Two-electron density-matrix bounds for singlet RhCl at 4.5 Å, (10e, 7o)

The bond is stretched from 2.23 to 4.5 Å. H is the Coulomb Hamiltonian of 10 electrons in the 7 natural orbitals of a ¹A₁ CASSCF/def2-SVP (core potential on Rh) solution, with 12 inner orbitals (6 a₁, 3 b₁, 3 b₂) kept full. This finite model is defined by its integrals in double precision, and its lower bounds say nothing about the continuum.

Orbitals (C2v labels; main atomic weights):
1 (b₁), 2 (b₂): Rh 4dπ
3 (a₂): Rh 4dδ
4 (a₁): σ; Rh 4d 52%, Cl 3p 44%
5 (a₁): Rh 5sσ
6 (a₁): Rh 4dδ
7 (a₁): σ*; Cl 3p 49%, Rh 4d 48%

The determinant Φ with occupations |2022022⟩ lies at −568.8514 hartree. E is H's lowest singlet eigenvalue, in millihartree (mEh) from there, and −E will be called the correlation energy. How closely does each positivity condition bound E, and what does it forbid?

Energy bounds are rounded outwards (lower ones down, upper ones up). The gaps and percentages that follow come from the printed numbers.

⟨H⟩ is linear in the one- and two-electron density matrices (the moments), so its minimum under conditions that every state obeys is a lower bound, here certified in interval arithmetic. The minimizing moments are called the optimum. With annihilators a, occupations n = a†a and their total N, ⟨B†B⟩ ≥ 0 for any linear combination B of monomials aa (D), a†a† (Q) or a†a (G). For aaa (T1) or a†aa (T2), the three-electron terms cancel in ⟨B†B + BB†⟩ ≥ 0. The moments are spin-invariant, and obey the sum rules ⟨X(N − 10)⟩ = ⟨XS_z⟩ = 0 for X = 1 or a†a. So the 10 electrons form 15 singlet and 30 triplet pairs, and the 4 holes 3 and 3. The 215 distinct moments fill blocks of these sizes.
operators | A₁ | A₂ | B₁ | B₂
D, Q, spin 0 | 13 | 5 | 5 | 5
D, Q, spin 1 | 6 | 5 | 5 | 5
G, spin 0 | 19 | 10 | 10 | 10
G, spin 1 | 19 | 10 | 10 | 10
T1, spin 1/2 | 34 | 26 | 26 | 26
T1, spin 3/2 | 5 | 10 | 10 | 10
T2, spin 1/2 | 106 | 79 | 79 | 79
T2, spin 3/2 | 39 | 36 | 36 | 36

Full CI (61 ¹A₁ functions) gives a state Ψ with the leading weights |2222110⟩ 0.383, |2220112⟩ 0.361, |2221111⟩ 0.246, |2222011⟩ 0.0018, |2221210⟩ 0.0018, |2220211⟩ 0.0018 and occupations 1.998, 1.998, 1.998, 1.023, 1.003, 1.002, 0.979. Φ has little weight in it, so the correlation energy here includes a change of configuration. Another singlet lies only about 6.1 mEh higher, so an optimum may resemble a mixture of states more than Ψ. Ψ proves E ≤ −149.913 and is numerically exact, so a lower bound's gap to that is its own slack.

In the ladder, Pauli caps each spin orbital at one electron. An eigenvalue is the least value of a condition's mean square over B with coefficients of norm 1, and the last column has those below −10⁻⁵ of the next two conditions, at each optimum.
conditions | E ≥ | gap | gap over −E | seconds | eigenvalues
D | −3781 | 3631.087 | 2422% | 0.03 | Q −4.0, G −20
D+Pauli | −2076 | 1926.087 | 1285% | 0.03 | Q −1.0, G −7.3
DQ | −410 | 260.087 | 173% | 0.05 | G −1.0, T1 −0.50
DG | −239.3 | 89.387 | 60% | 0.07 | Q −0.60, T1 −0.40
DQG | −159.17 | 9.257 | 6.2% | 0.1 | T1 −0.13, T2 −0.21
DQG+T1 | −155.01 | 5.097 | 3.4% | 0.2 | T2 −0.097
DQG+T2 | −150.441 | 0.528 | 0.35% | 0.8 | T1 −0.0017
DQG+T1+T2 | −150.433 | 0.520 | 0.35% | 0.9 | –

D alone lets orbital 6 [Rh 4dδ] hold 5.00 electrons, and Pauli closes 47% of the D gap.

The D+Pauli optimum violates Q, for example on orbital 5 [Rh 5sσ]. For B = a†₅↑a†₅↓, B†B = (1−n₅↑)(1−n₅↓) = 1 − n₅↑ − n₅↓ + n₅↑n₅↓ has the mean 0.004 in Ψ, but −0.990 in that optimum. In all, Q closes 86% of the D+Pauli gap. Imposing this inequality alone gives E ≥ −1902, or 10% of the gain from Q.

The DQ optimum violates G, for example on orbitals 4 [σ], 6 [Rh 4dδ] and 7 [σ*]. Take B₁ = a†₆↑a₄↓ and B₂ = a†₆↑a₇↓.
rounded mean of | Ψ | DQ
B₁†B₁ = n₄↓(1−n₆↑) = n₄↓ − n₄↓n₆↑ | 0.218 | 0.036
B₂†B₂ = (1−n₆↑)n₇↓ = n₇↓ − n₆↑n₇↓ | 0.198 | −0.001
B₁†B₂ = (1 − n₆↑)a†₄↓a₇↓ | 0.124 | 0.482
The last column's −0.001 for B₂ is already impossible, and the cross term makes it worse. For B = B₁ − B₂, ⟨B†B⟩ = 0.036 − 0.001 − 2×0.482 = −0.929, against 0.168 in Ψ. In all, G closes 96% of the DQ gap. Imposing this 2×2 block alone gives E ≥ −407, or 1.2% of the gain from G. All of G on these 3 orbitals gives E ≥ −400, or 4.0% of that gain.

The DG optimum violates Q, for example on orbitals 3, 6 [Rh 4dδ]. Take B₁ = a†₃↑a†₃↓ and B₂ = a†₆↑a†₆↓.
rounded mean of | Ψ | DG
B₁†B₁ = (1−n₃↑)(1−n₃↓) = 1 − n₃↑ − n₃↓ + n₃↑n₃↓ | 0.001 | 0.035
B₂†B₂ = (1−n₆↑)(1−n₆↓) = 1 − n₆↑ − n₆↓ + n₆↑n₆↓ | 0.000 | −0.017
B₁†B₂ = a₃↓a₃↑a†₆↑a†₆↓ = a†₆↑a†₆↓a₃↓a₃↑ | 0.000 | −0.218
The last column's −0.017 for B₂ is already impossible, and the cross term makes it worse. For B = B₁ + B₂, ⟨B†B⟩ = 0.035 − 0.017 − 2×0.218 = −0.418, against 0.001 in Ψ. In all, Q closes 90% of the DG gap. Imposing this 2×2 block alone gives E ≥ −238.1, or 1.5% of the gain from Q. All of Q on these 2 orbitals gives E ≥ −238.0, or 1.6% of that gain.

The DQG optimum violates T1, for example on orbitals 5 [Rh 5sσ], 6 [Rh 4dδ] and 7 [σ*]. Take B₁ = a₆↓a₆↑a₅↑ and B₂ = a₇↑a₅↓a₅↑ (braces are anticommutators).
rounded mean of | Ψ | DQG
{B₁†, B₁} = n₅↑n₆↑n₆↓ + (1−n₅↑)(1−n₆↑)(1−n₆↓) = 1 − n₅↑ − n₆↑ − n₆↓ + n₅↑n₆↑ + n₅↑n₆↓ + n₆↑n₆↓ | 0.002 | 0.078
{B₂†, B₂} = n₅↑n₅↓n₇↑ + (1−n₅↑)(1−n₅↓)(1−n₇↑) | 0.004 | 0.028
{B₁†, B₂} = [n₅↑ + (1−n₅↑)]a†₆↑a†₆↓a₇↑a₅↓ = a†₆↑a†₆↓a₇↑a₅↓ | 0.000 | −0.080
In the last column the cross term's size exceeds the Cauchy–Schwarz limit √(0.078×0.028) = 0.047. For B = B₁ + B₂, ⟨B†B + BB†⟩ = 0.078 + 0.028 − 2×0.080 = −0.054, against 0.006 in Ψ. In all, T1 closes 45% of the DQG gap. Imposing this 2×2 block alone gives E ≥ −159.04, or 3.1% of the gain from T1. All of T1 on these 3 orbitals gives E ≥ −158.87, or 7.2% of that gain.

The DQG optimum violates T2, for example on orbitals 4 [σ], 5 [Rh 5sσ], 6 [Rh 4dδ] and 7 [σ*]. Take B₁ = a†₆↓a₇↑a₄↑ and B₂ = a†₅↓a₆↑a₄↑.
rounded mean of | Ψ | DQG
{B₁†, B₁} = n₄↑(1−n₆↓)n₇↑ + (1−n₄↑)n₆↓(1−n₇↑) = n₆↓ − n₄↑n₆↓ + n₄↑n₇↑ − n₆↓n₇↑ | 0.000 | 0.032
{B₂†, B₂} = n₄↑(1−n₅↓)n₆↑ + (1−n₄↑)n₅↓(1−n₆↑) | 0.002 | 0.017
{B₁†, B₂} = [n₄↑ + (1−n₄↑)]a†₅↓a†₇↑a₆↓a₆↑ = a†₅↓a†₇↑a₆↓a₆↑ | 0.000 | −0.080
In the last column the cross term's size exceeds the Cauchy–Schwarz limit √(0.032×0.017) = 0.023. For B = B₁ + B₂, ⟨B†B + BB†⟩ = 0.032 + 0.017 − 2×0.080 = −0.111, against 0.002 in Ψ. In all, T2 closes 94% of the DQG gap. Imposing this 2×2 block alone gives E ≥ −158.82, or 4.0% of the gain from T2. All of T2 on these 4 orbitals gives E ≥ −154.54, or 53% of that gain.

The DQG+T1 optimum violates T2, for example on orbitals 4 [σ], 5 [Rh 5sσ], 6 [Rh 4dδ] and 7 [σ*]. Take B₁ = a†₆↓a₅↑a₄↑ and B₂ = a†₆↓a₇↑a₄↑.
rounded mean of | Ψ | DQG+T1
{B₁†, B₁} = n₄↑n₅↑(1−n₆↓) + (1−n₄↑)(1−n₅↑)n₆↓ = n₆↓ + n₄↑n₅↑ − n₄↑n₆↓ − n₅↑n₆↓ | 0.000 | 0.040
{B₂†, B₂} = n₄↑(1−n₆↓)n₇↑ + (1−n₄↑)n₆↓(1−n₇↑) | 0.000 | −0.003
{B₁†, B₂} = [n₄↑(1−n₆↓) − (1−n₄↑)n₆↓]a†₅↑a₇↑ = (n₄↑ − n₆↓)a†₅↑a₇↑ | 0.000 | −0.056
The last column's −0.003 for B₂ is already impossible, and the cross term makes it worse. For B = B₁ + B₂, ⟨B†B + BB†⟩ = 0.040 − 0.003 − 2×0.056 = −0.075, against 0.000 in Ψ. In all, T2 closes 90% of the DQG+T1 gap. Imposing this 2×2 block alone gives E ≥ −154.77, or 5.2% of the gain from T2. All of T2 on these 4 orbitals gives E ≥ −153.33, or 37% of that gain.

The optima's moments, here and above, are uncertified. In this selection, n with no arrow counts both spins, and S is an orbital's spin.
rounded mean of | Ψ | DQG+T1+T2 | DQG+T1 | DQG | DQ
n₁, n₂ | 1.998 | 1.980 | 1.805 | 1.948 | 1.999
n₃ | 1.998 | 1.981 | 1.861 | 1.945 | 1.997
n₄ | 1.023 | 1.044 | 1.195 | 1.098 | 1.003
n₅ | 1.003 | 0.995 | 1.002 | 0.975 | 1.000
n₆ | 1.002 | 1.031 | 1.235 | 1.073 | 1.000
n₇ | 0.979 | 0.989 | 1.098 | 1.013 | 1.003
a†₇↑a†₇↓a₄↓a₄↑ | −0.372 | −0.361 | −0.267 | −0.262 | −0.024
a†₄↑a†₄↓a₃↓a₃↑ | 0.008 | 0.012 | 0.016 | −0.005 | 0.008
a†₇↑a†₇↓a₃↓a₃↑ | −0.006 | −0.010 | −0.026 | −0.023 | −0.007
S₅·S₆ | −0.497 | −0.483 | −0.285 | −0.318 | −0.018
S₆·S₇ | −0.138 | −0.136 | −0.133 | −0.081 | −0.376

So −150.433 ≤ E ≤ −149.913.